A sum of squares for two coupled anharmonic coordinates

A particle in two dimensions has H = −∇² + V with V = x²y² + y⁴/4 + 9x² + 2y² (ħ²/2m = 1). E₀ is its lowest energy. Enclose E₀ between a sum of squares and a Gaussian.

Bounds are rounded outwards (lower ones down, upper ones up). Gaps and percentages come from the rounded numbers as printed.

For any real vector field W, H = ΣAᵢ†Aᵢ + U with Aᵢ = ∂ᵢ + Wᵢ and U = V + div W − |W|². So E₀ ≥ min U.

W = (3x/2, 3y/2) has div W = 3 and |W|² = 9x²/4 + 9y²/4, so
  U = x²y² + y⁴/4 + 27x²/4 − y²/4 + 3
    = (1/4)(y² − 1/2)² + x²y² + 27x²/4 + 47/16
and E₀ ≥ 47/16 > 2.937.

W = (3x, 3y/2) has div W = 9/2 and |W|² = 9x² + 9y²/4, so
  U = x²y² + y⁴/4 − y²/4 + 9/2
    = (1/4)(y² − 1/2)² + x²y² + 71/16
and E₀ ≥ 71/16 > 4.437.

Upper bound. Let ψ² be Gaussian with variances (α, β) and mean 0, so that its kinetic energy is 1/(4α) + 1/(4β). Here ⟨V⟩ = αβ + 3β²/4 + 9α + 2β. With α = 1/6 and β = 1/3, E₀ ≤ (3/2 + 3/4) + (1/18 + 1/12 + 3/2 + 2/3) = 41/9 < 4.556.

So 4.437 ≤ E₀ ≤ 4.556, a gap of 2.6% of the zero-point energy. Numerically (uncertified) E₀ ≈ 4.5483. On the same scale the lower bounds 2.937 and 4.437 miss it by 35% and 2.4%, and the upper by 0.17%.